Sum-rule bounds on the polarizability of HSeOH

HSeOH is a chain H–Se–O–H′ with dihedral angle τ (0° is cis), with z pointing from Se to O and H in the yz plane on the +y side. It has Se–H = 1.49 Å, Se–O = 1.83 Å, O–H′ = 0.97 Å, ∠HSeO = 97°, ∠H′OSe = 106° and τ = 91°. Ĥ is the Coulomb Hamiltonian of 8 electrons (36 more are frozen) in 8 orbitals: 19a² 20a² 21a² 22a² of Hartree–Fock (RHF) in aug-cc-pVDZ, and the 4 virtual combinations spanning their coupled response to an electric field along y. Its rounded integrals define a finite-basis problem, not the continuum one. Energies are in Eh, with totals counted from E(RHF) = −2475.821 Eh. The Fock levels are 19a −0.585 (54% on O), 20a −0.541 (75% on O), 21a −0.460 (44% on Se), 22a −0.359 (94% on Se), v₁ 0.128, v₂ 0.294, v₃ 0.311 and v₄ 0.424. Percentages are uncertified weights of orbitals on atoms and, below, of vectors in excitations i → a of the RHF determinant (only the largest are listed).

ψ is the lowest of 1764 ¹A states (in C₁). An excited state n, at ω above it, has strength s = |⟨n|Y|ψ⟩|², where Y sums the electrons' coordinates. Bound α_yy = 2Σs/ω in atomic units, from the sums m_k = Σsωᵏ, which are expectation values in ψ, and a sharp floor under ω. Bounds are rounded outwards. Widths are taken from the printed bounds; other table entries, intermediate steps and diagnostics use unrounded values.

Y takes ψ into 1763 excited ¹A states, as 26% 21a → v₁, 22% 22a → v₂ and 21% 19a → v₁. The lowest (98% 22a → v₁) has ω ≥ Δ = 0.233. Both ψ and Δ come from an untimed diagonalization, and are then verified. The sums are m₀ = 7.31308, m₁ = 3.84549, m₂ = 2.09921 and m₃ = 1.19473. Putting every ω at Δ gives Unsöld's α_yy ≤ 2m₀/Δ = 14.626/0.233 ≈ 62.8. The mean is a₁ = m₁/m₀ = 0.52584, so by convexity α_yy ≥ 14.626/0.52584 ≈ 27.8. With the variance b₁² = m₂/m₀ − a₁² ≈ 0.01054, the worst case is a 2×2 matrix with elements a₁, b₁ and a* that has one level at Δ. That needs a* = 0.233 + 0.01054/(0.52584 − 0.233) ≈ 0.2690, so α_yy ≤ 14.626/(0.52584 − 0.01054/0.2690) ≈ 30.1. From m₃ the true element is a₂ ≈ 0.6528, and 14.626/(0.52584 − 0.01054/0.6528) ≈ 28.69 is a lower bound again. In general the sums through m_2k fix k Lanczos steps, and α_yy = 2m₀/(a₁ − b₁²/(a₂ − b₂²/…)). As the derivatives of 1/ω alternate in sign, this is too low when cut off after a_k (Gauss), and too high when closed by the a* that puts a pole at Δ (Radau):
k | a_k | b_k | a* | α_yy ≥ | ≤ | width/middle
1 | 0.5258 | 0.1027 | 0.2690 | 27.8 | 30.1 | 7.9%
2 | 0.6528 | 0.3009 | 0.4689 | 28.69 | 29.09 | 1.4%
3 | 1.428 | 0.6391 | 0.6588 | 28.794 | 28.887 | 0.32%
4 | 1.607 | 0.7316 | 0.7974 | 28.818 | 28.846 | 0.097%
5 | 1.618 | 0.7223 | 0.8691 | 28.8271 | 28.8355 | 0.029%

The 5 steps take 20 ms. At k = 2, Gauss puts the rounded strengths 5.579 at 0.469 and 1.734 at 0.710, and Radau 0.327 at 0.233, 6.626 at 0.520 and 0.360 at 0.894. The uncertified spectrum's main lines are 0.910 at 0.427 (76% 22a → v₂), 1.41 at 0.504 (80% 19a → v₁) and 1.54 at 0.513 (53% 21a → v₃). Radau's pole at Δ gives 9.7% of its bound, but the real level only 0.0053% of α_yy. The upper side has 66% of the unrounded slack. The oscillator strengths sum to 2m₁ = 7.69, against 8 active electrons.

For comparison, coupled Hartree–Fock with all electrons and all of aug-cc-pVDZ gives α_yy = 31.0 (uncertified). At a frequency ν < 0.233, 2/ω becomes 1/(ω − ν) + 1/(ω + ν). At k = 5, the ν² coefficient of α_yy lies in [124.1, 125.6], and α_yy(ν) in:
ν | k = 1 | k = 2 | k = 5
0.07 | [28.3, 31.2] | [29.28, 29.84] | [29.450, 29.468]
0.14 | [29.9, 35.5] | [31.2, 32.7] | [31.521, 31.602]
0.21 | [33.0, 63.6] | [35.1, 46.3] | [35.8, 37.1]

Changing Se–O from 1.83 Å, with new orbitals:
Se–O | Δ | m₀ | a₁ | b₁ | α_yy at k = 1 | at k = 5
1.60 Å | 0.219 | 7.217 | 0.5205 | 0.123 | [27.7, 31.1] | [29.280, 29.293]
2.10 Å | 0.242 | 7.406 | 0.5235 | 0.0894 | [28.2, 30.0] | [29.0122, 29.0181]
2.50 Å | 0.246 | 7.418 | 0.5078 | 0.0800 | [29.2, 30.7] | [29.8754, 29.8806]
2.90 Å | 0.233 | 7.307 | 0.4911 | 0.0819 | [29.7, 31.5] | [30.991, 31.003]

So α_yy is lower at 1.83 Å than at any other value shown.